Inner projections for two particles on a 4-sphere, with softened dipolar repulsion

Two spin-½ fermions on the surface of a 4-sphere in ℝ⁵ have H = −½(∇₁² + ∇₂²) + V, with V = 10/(1 + r³) along the chord r, for unit radius. E is the second level of symmetry ¹Fᵉ, whose states are functions of r times (ζ₁z₂ − ζ₂z₁)(ζ₁² − ζ₂²), with ζ = x + iy.

Bounds are rounded outwards (lower ones down, upper ones up). Gaps come from the printed numbers.

Write the state as f(r) times the free state with orbital momenta 1 and 3. On f, H = 11 + K + V, and means ⟨…⟩ have the weight r⁷(4 − r²)³ on [0, 2]. Here Krᵏ = ¼k(k + 14) rᵏ − k(k + 6) rᵏ⁻², so Kr² = −16 + 8r² and Kr³ = −27r + (51/4)r³. Its levels are 0, 8, 18, 30, … ⟨Krᵏ⟩ = 0 and ⟨r⟩ = 1792/1287 give ⟨r²⟩ = 2, ⟨r³⟩ = 7168/2431, ⟨r⁴⟩ = 40/9, ⟨r⁵⟩ = 28672/4199, ⟨r⁶⟩ = 32/3, ⟨r⁷⟩ = 16384/969, ⟨r⁸⟩ = 896/33 and ⟨r⁹⟩ = 327680/7429.

Schwarz's inequality gives V ≥ |g⟩⟨g|/⟨g²/V⟩ for any g. Choosing g = (K − ε)f makes this weaker repulsion solvable: it lifts as many of K's levels above ε as the quadratic form G = ⟨fg⟩ + ⟨g²/V⟩ has negative directions. Try f = 1 − (1/2)r², with Kf = 8 − 4r² and 1/V = (1 + r³)/10:
⟨f²⟩ = ⟨1 − r² + (1/4)r⁴⟩ = 1 − 2 + 10/9 = 1/9
⟨(1 + r³)f²⟩ = ⟨1 − r² + r³ + (1/4)r⁴ − r⁵ + (1/4)r⁷⟩ = 190573/415701.
So G = (190573/4157010)(ε − 8)² − (1/9)(ε − 8), negative from 8.000 to 10.424. Hence E − 11 ≥ 10.423.

At ε = 11.312, one of two levels must be lifted:
f = 1 + 0.342r² − 0.548r³
g = −16.784 + 14.796r − 1.132704r² − 0.788024r³
⟨fg⟩ ≈ −0.964728
⟨g²/V⟩ ≈ 0.964541.
G ≈ −0.000187 < 0, so E − 11 ≥ 11.312. Bazley's projection on 2, 3, 4, 8 and 16 of K's eigenfunctions gives 10.872, 11.290, 11.31365, 11.3143359 and 11.314339666.

Building f from the first n of 1, r², r³, …, with Rayleigh–Ritz in the same, encloses E − 11. Gaps are relative to V's shift of this level, about 3.31.
n | lower | upper | gap | time
3 | 11.3128 | 11.3146 | 0.054% | 10 ms
4 | 11.3130 | 11.3146 | 0.048% | 20 ms
6 | 11.3143362 | 11.3143399 | 0.00011% | 30 ms
8 | 11.31433923 | 11.31433969 | 1.4×10⁻⁵% | 40 ms
12 | 11.31433966619 | 11.31433966630 | 3.3×10⁻⁹% | 90 ms
So 22.31433966619 ≤ E ≤ 22.31433966630.